Weighted Anderson clusters for the spin-(1, ½) Heisenberg two-leg ladder

Each cell n ∈ ℤ has spins aₙ and bₙ of lengths 1 and ½ (ħ = 1), and

H = Σₙ [aₙ·aₙ₊₁ + bₙ·bₙ₊₁ − 0.25 aₙ·bₙ].

Bound the ground-state energy per cell, e, by sharing each coupling among its copies in a finite cluster, equally and then optimally.

Gaps and percentage ranges come from the printed, rounded bounds, and the ranges are rounded outwards (lower ends down, upper ends up).

If the translates of K add up to H, then e is at least K's lowest level. All bounds are verified and rounded outwards. On the consecutive sites a₁, b₁, a₂, b₂ (written a₁…b₂), equal shares give

K = a₁·a₂ + b₁·b₂ − (1/8) (a₁·b₁ + a₂·b₂).

For total spin 0, with a₁ + b₁ of length ½ or 3/2, the matrix is [[−7/6, −2√2/3], [−2√2/3, −53/24]]. The sectors of K begin at −(27 + 3√33)/16 ≈ −2.765 for total spin 0 (2 multiplets), −1.854 for 1 (4), −0.820 for 2 (3) and 1.125 for 3 (1). So e ≥ −2.765.

On a₁…b₃, equal shares give

K = (1/2) (a₁·a₂ + a₂·a₃ + b₁·b₂ + b₂·b₃) − (1/12) (a₁·b₁ + a₂·b₂ + a₃·b₃).

The sectors of K begin at −1.913 for total spin ½ (13 multiplets), −2.0612 for 3/2 (17), −1.309 for 5/2 (12), −0.338 for 7/2 (5) and 1.125 for 9/2 (1). So e ≥ −2.062.

The lowest multiplet has ⟨a₁·b₁⟩ = 0.33, ⟨a₂·b₂⟩ = 0.20 and ⟨a₃·b₃⟩ = 0.33. To first order, moving part of a negative coupling to a copy with a lower mean raises the level. Optimizing and rounding gives

K = 0.5 a₁·a₂ + 0.5 a₂·a₃ + 0.5 b₁·b₂ + 0.5 b₂·b₃ + 0.05 a₁·b₁ − 0.35 a₂·b₂ + 0.05 a₃·b₃.

The sectors of K begin at −2.026 for total spin ½, −2.0322 for 3/2, −1.253 for 5/2, −0.303 for 7/2 and 1.125 for 9/2. So e ≥ −2.033. This cluster's −2.032 in the table below uses the shares before rounding.

Matrix-product states of bond dimension χ give e ≤ −1.689 (χ = 2), −1.841 (χ = 4), −1.866 (χ = 8), −1.885 (χ = 16), −1.888 (χ = 32) and −1.889 (χ = 48). For 9 of the 15 clusters tried, picked by their results, the table has the lower bound with equal shares, that level's total spin, and the bound with optimized shares. A gap is the distance to −1.889 as a fraction of |e| ≈ 1.889.

cluster | spins | states | equal shares | total spin | gap | optimized | gap | time
a₁…b₂ | 4 | 36 | −2.765 | 0 | 46% | −2.765 | 46% | 0.01 s
a₁…a₃ | 5 | 108 | −2.269 | 1 | 20% | −2.268 | 20% | 0.02 s
a₁…b₃ | 6 | 216 | −2.062 | 3/2 | 9.2% | −2.032 | 7.6% | 0.04 s
a₁…a₄ | 7 | 648 | −2.085 | ½ | 10% | −2.031 | 7.5% | 0.09 s
a₁…b₄ | 8 | 1296 | −2.116 | 0 | 12% | −2.030 | 7.5% | 0.3 s
b₁…b₅ | 9 | 2592 | −2.064 | ½ | 9.3% | −2.002 | 6.0% | 0.4 s
a₁…a₅ | 9 | 3888 | −2.028 | 1 | 7.4% | −1.970 | 4.3% | 0.5 s
a₁…b₅ | 10 | 7776 | −1.992 | 3/2 | 5.5% | −1.942 | 2.8% | 0.6 s
b₁…b₆ | 11 | 15552 | −1.996 | 1 | 5.7% | −1.942 | 2.8% | 3 s

So −1.942 ≤ e ≤ −1.889. The lower bound comes from the row a₁…b₅, by a separate certificate that is not printed. The cluster b₁…b₅, which cuts a₁·a₂, b₀·b₁, a₁·b₁ on the left and a₅·a₆, b₅·b₆ on the right, leaves an optimized gap of 0.113, which is 1.4 times the 0.081 of a₁…a₅, which cuts a₀·a₁, b₀·b₁ on the left and a₅·a₆, b₄·b₅, a₅·b₅ on the right. On b₁…b₅ optimizing gains 0.062. With the rest kept equal, reweighting aₙ·aₙ₊₁ and bₙ·bₙ₊₁ alone recovers 88% of the unrounded gain; aₙ·bₙ alone, 5% (separate gains need not add up).

On a₁…b₅, the rounded shares below, listed from left to right, prove e ≥ −1.947. This cluster's −1.942 in the table above uses the shares before rounding. At the optimum, some state of the lowest level gives all copies of a term one mean. The means are uncertified.

term | copies' means at equal shares | new shares | common mean at the optimum | trial state
aₙ·aₙ₊₁ | −1.58, −1.32, −1.32, −1.58 | 0.16, 0.34, 0.34, 0.16 | −1.425 | −1.385
bₙ·bₙ₊₁ | −0.56, −0.39, −0.39, −0.56 | 0.17, 0.33, 0.33, 0.17 | −0.450 | −0.432
aₙ·bₙ | 0.31, 0.23, 0.30, 0.23, 0.31 | 0.04, −0.12, −0.09, −0.12, 0.04 | 0.264 | 0.291

The classical energy is −1.375, so fluctuations deepen it by 37.3 to 41.3%. Linear spin-wave theory gives −1.8297, above [−1.942, −1.889].

With coupling J on aₙ·bₙ, the cluster a₁…b₃ has these rounded best shares. The upper bounds use χ ≤ 16.

J | equal-share bound | shares of aₙ·aₙ₊₁ | bₙ·bₙ₊₁ | aₙ·bₙ | e ≥ | e ≤
−0.125 | −2.028 | 0.5, 0.5 | 0.5, 0.5 | 0.03, −0.185, 0.03 | −2.009 | −1.853
−0.375 | −2.100 | 0.5, 0.5 | 0.5, 0.5 | 0.075, −0.525, 0.075 | −2.065 | −1.925
−0.5 | −2.142 | 0.5, 0.5 | 0.5, 0.5 | 0.09, −0.68, 0.09 | −2.105 | −1.970
−0.75 | −2.235 | 0.5, 0.5 | 0.5, 0.5 | 0.1, −0.95, 0.1 | −2.199 | −2.070